An electron and a repulsive charge in a disc with a magnetic field and a Robin wall: Temple and Lehmann bounds

In effective atomic units, H = ½(−i∇ + A)² + 1/r acts in the 2D continuum region r < 0.25, with ∂ψ/∂r = −0.25ψ at r = 0.25. The vector potential A_φ = 32r describes a uniform field B = 64. States go as e^(imφ). Enclose E, the lowest level with m = 0. Levels are counted within that sector.

Bounds, including intermediate ones, are rounded outwards (lower ones down, upper ones up). Gaps and percentages come from the printed numbers.

If E < ρ ≤ E₂, the second level, then (H − E)(H − ρ) ≥ 0. That gives Temple's E ≥ ⟨H⟩ − variance/(ρ − ⟨H⟩) whenever ⟨H⟩ < ρ. Here ½(m/r + A_φ)² = 512r². Since 1/r + 512r² ≥ 15.1, and the second level without it is at least 118.4, E₂ ≥ 133.5. Rounding down, take ρ = 133.

Put r = 0.25x and write the radial function as f(x). On 0 < x < 1,
  Hf = [−8x f″ − 8f′ + (4 + 32x³)f]/x.
The measure is x dx, and f needs f′(1) = −(1/16)f(1). In two dimensions ⟨H²⟩ diverges without the cusp f′(0) = ½f(0), so that is imposed too. The first three basis functions are
  f₁ = 66 + 33x − 19x²,  Hf₁ = 740 − 76x + 2112x² + 1056x³ − 608x⁴
  f₂ = 49x² − 33x³,  Hf₂ = −1568 + 2572x − 132x² + 1568x⁴ − 1056x⁵
  f₃ = 65x³ − 49x⁴,  Hf₃ = −4680x + 6532x² − 196x³ + 2080x⁵ − 1568x⁶
i, j | ⟨fᵢ, fⱼ⟩ | ⟨fᵢ, Hfⱼ⟩ | ⟨Hfᵢ, Hfⱼ⟩
1, 1 | 185077/60 | 2726662/35 | 76906916/35
1, 2 | 94333/210 | 1332131/105 | 8374184/15
2, 2 | 1783/24 | 350156/105 | 4632932/15
1, 3 | 21585/56 | 3584548/315 | 59245676/99
2, 3 | 797/12 | 2107159/630 | 2286657176/6435
3, 3 | 21761/360 | 2475503/693 | 237742646/495

Alone, f₁ has ⟨H⟩ ≈ 25.256 and variance 74.50. Subtracting 74.50/107.7 ≈ 0.692 gives E ≥ 24.564.
The 2×2 secular equation ε² − 170.812ε + 3610.37 ≈ 0 has roots 24.712 and 146.11 (rounded up), so E ≤ 24.712. Lehmann's vector, which maximizes the Temple bound, is near
  f = 3f₁ − 4f₂ = 198 + 99x − 253x² + 132x³,
  Hf = 8492 − 10516x + 6864x² + 3168x³ − 8096x⁴ + 4224x⁵,
with ⟨H⟩ = 1562024/63067 ≈ 24.7677 and variance 9.544. Subtracting 9.544/108.2 ≈ 0.0882 gives E ≥ 24.6795.
The 3×3 secular equation ε³ − 602.4184ε² + 77165.90ε − 1.553703e6 ≈ 0 has roots 24.704, 145.53 and 432.20 (rounded up), so E ≤ 24.704. Lehmann's vector is near
  f = 11f₁ − 7f₂ − 4f₃ = 726 + 363x − 552x² − 29x³ + 196x⁴,
  Hf = 19116 − 120x − 1972x² + 12400x³ − 17664x⁴ − 928x⁵ + 6272x⁶,
with ⟨H⟩ ≈ 24.7034479 and variance 0.073144. Subtracting 0.073144/108.30 ≈ 0.0006754 gives E ≥ 24.702772.

More polynomials close the gap, which is given relative to Δ = E₂ − E ≈ 121:
functions | Ritz upper | Temple with Ritz's vector | Lehmann lower | gap/Δ | seconds
1 | 25.26 | 24.56 | 24.56 | 0.0058 | 0.001
2 | 24.712 | 24.679 | 24.681 | 2.6e-4 | 0.002
3 | 24.70337 | 24.70273 | 24.70282 | 4.5e-6 | 0.004
4 | 24.703293 | 24.703280 | 24.703281 | 9.9e-8 | 0.005

The lower bound that each floor gives, with three functions (the last is min Hψ/ψ for a polynomial with one node):
floor | ρ | Lehmann
potential's minimum | 133.5 | 24.702832
local energy | 145 | 24.703249
At ρ = 133, raising the lower bound from 24.70282 to 24.703281 closes 84% of the 3-function gap.

Local-energy bounds on the same level as the outer wall moves:
outer wall's r | lower | upper
0.175 | 20.57 | 20.58
0.225 | 22.80 | 22.81
0.25 | 24.70 | 24.71
0.325 | 31.89 | 31.90
Enlarging the cavity from 0.175 to 0.225 raises the level, which couldn't happen with ψ = 0 on that wall.